Lower bounds from smaller clusters, for charges (−1, −1, −2, +3) of masses (10, 10, 5, 1)

Four point charges move in continuous three-dimensional space, with H = Σ pᵢ²/2mᵢ + Σᵢ<ⱼ qᵢqⱼ/rᵢⱼ and ħ = 1. Particles 1 to 4 have charges −1, −1, −2, +3 and masses 10, 10, 5, 1. E is the bottom of the spectrum, at zero total momentum, with identical particles symmetric in space. Labels such as 14 name groups of particles. Bound E by splitting H.

Bounds are rounded outwards (lower ones down, upper ones up). Gaps, and percentages of them, come from the printed numbers.

If H is split into pieces, E is at least the sum of their ground energies. An attraction −g/r with kinetic energy νk²/2, where the momentum k is conjugate to the separation, has the ground energy −g²/(2ν). An isolated pair has ν = 1/mᵢ + 1/mⱼ:
attracting pairs | g | ν | energy alone
14, 24 | 3 | 1.1 | −45/11
34 | 6 | 1.2 | −15

Drop the repulsions (12, 13, 23) and divide each particle's kinetic energy equally among its attractions. Rounded down, the pairs get ν₁₄ = ν₂₄ = 13/30; ν₃₄ = 8/15, so E ≥ −½[2 × 9/(13/30) + 36/(8/15)] ≥ −54.520. Better, particle 4 gives 0.25 to 14, 0.25 to 24 and 0.5 to 34. Then ν₁₄ = ν₂₄ = 0.35; ν₃₄ = 0.7, and E ≥ −½[2 × 9/0.35 + 36/0.7] ≥ −51.429.

At zero total momentum p₁ can be eliminated, and any combination Σcₙpₙ with cⱼ − cᵢ = 1 (and c₁ = 0) is conjugate to the separation of i and j. A semidefinite program picks
k₁₄ = 0.426p₂ + 0.531p₃ + p₄, ν₁₄ = 0.55
k₂₄ = −0.426p₂ + 0.105p₃ + 0.574p₄, ν₂₄ = 0.55
k₃₄ = −0.38p₃ + 0.62p₄, ν₃₄ = 0.957
To three decimals, Σνk² is 0.2p₂² + 0.299p₃² + 1.099p₄² + 0.2p₂·p₃ + 0.2p₂·p₄ + 0.199p₃·p₄, and twice the kinetic energy is 0.2p₂² + 0.3p₃² + 1.1p₄² + 0.2p₂·p₃ + 0.2p₂·p₄ + 0.2p₃·p₄. Unrounded, the latter minus the former is positive semidefinite. So E ≥ −½[2 × 9/0.55 + 36/0.957] ≥ −35.173.

A triple can also keep part of a repulsion. Each takes a positive part of the kinetic form, which fixes its three ν (rounded here, with their shares of the isolated values; the rest of each is spent in triples that lack that pair). Its energy is at least inf (hφ)/φ for its Hamiltonian h and any φ > 0 (Barta). Here log φ is a polynomial of 255 terms in compactified distances, and Bernstein expansions verify the infimum. With optimized shares:
124: potential −0.9/r₁₄ − 0.9/r₂₄ + 1/r₁₂, with ν₁₄ = 0.2723 (25%), ν₂₄ = 0.2723 (25%), ν₁₂ = 0.0280 (14%). Its pair 14 alone would have −1.487, and the triple is above −1.5482.
134 (and likewise 234): potential −2.1/r₁₄ − 3/r₃₄ + 2/r₁₃, with ν₁₄ = 0.5729 (52%), ν₃₄ = 0.5911 (49%), ν₁₃ = 0.0727 (24%). Its pair 34 alone would have −7.613, and the triple is above −7.8797.
So E ≥ −1.5482 − 2 × 7.8797 ≥ −17.308.

From above, 200 correlated Gaussians give E ≤ −16.562, in ball arithmetic. Relative to that energy:
pieces | E ≥ | gap | seconds
pairs, equal shares | −54.520 | 229% | –
pairs, tuned shares | −51.429 | 211% | –
pairs, mixed momenta | −35.173 | 112% | 0.02
triples | −17.308 | 4.5% | 35
Thus −17.308 ≤ E ≤ −16.562, from the row for triples. Triples close 96% of the gap that pairs leave.

The rest is uncertified. The triples' own trial energies add up to −17.254, so up to about 7.2% of their gap comes from bounding them, and the rest from the splitting. With the repulsions dropped, the best triples would give about −33.9. In the Gaussian state the repulsion is 1.02 (12) and 6.76 (13, 23), or 42% of the pairs' gap of 18.611. Each triple's mean in that state exceeds its bound. The last column is the loss, relative to |E|, of the best splitting without that triple and its copies.
triple | mean | excess, over all copies | loss without it
124 | −1.2940 | 0.2542 | 10%
134 (×2) | −7.6342 | 0.4910 | 78%

The relaxations' optimal ⟨1/r⟩, beside the Gaussian state's:
pairs | coupling | pairs' optimum | triples' optimum | Gaussians
12 | +1 | dropped | 1.1 | 1.02
13, 23 | +2 | dropped | 1.9 | 1.69
14, 24 | −3 | 5.45 | 2.3 | 1.85
34 | −6 | 6.27 | 4.8 | 4.97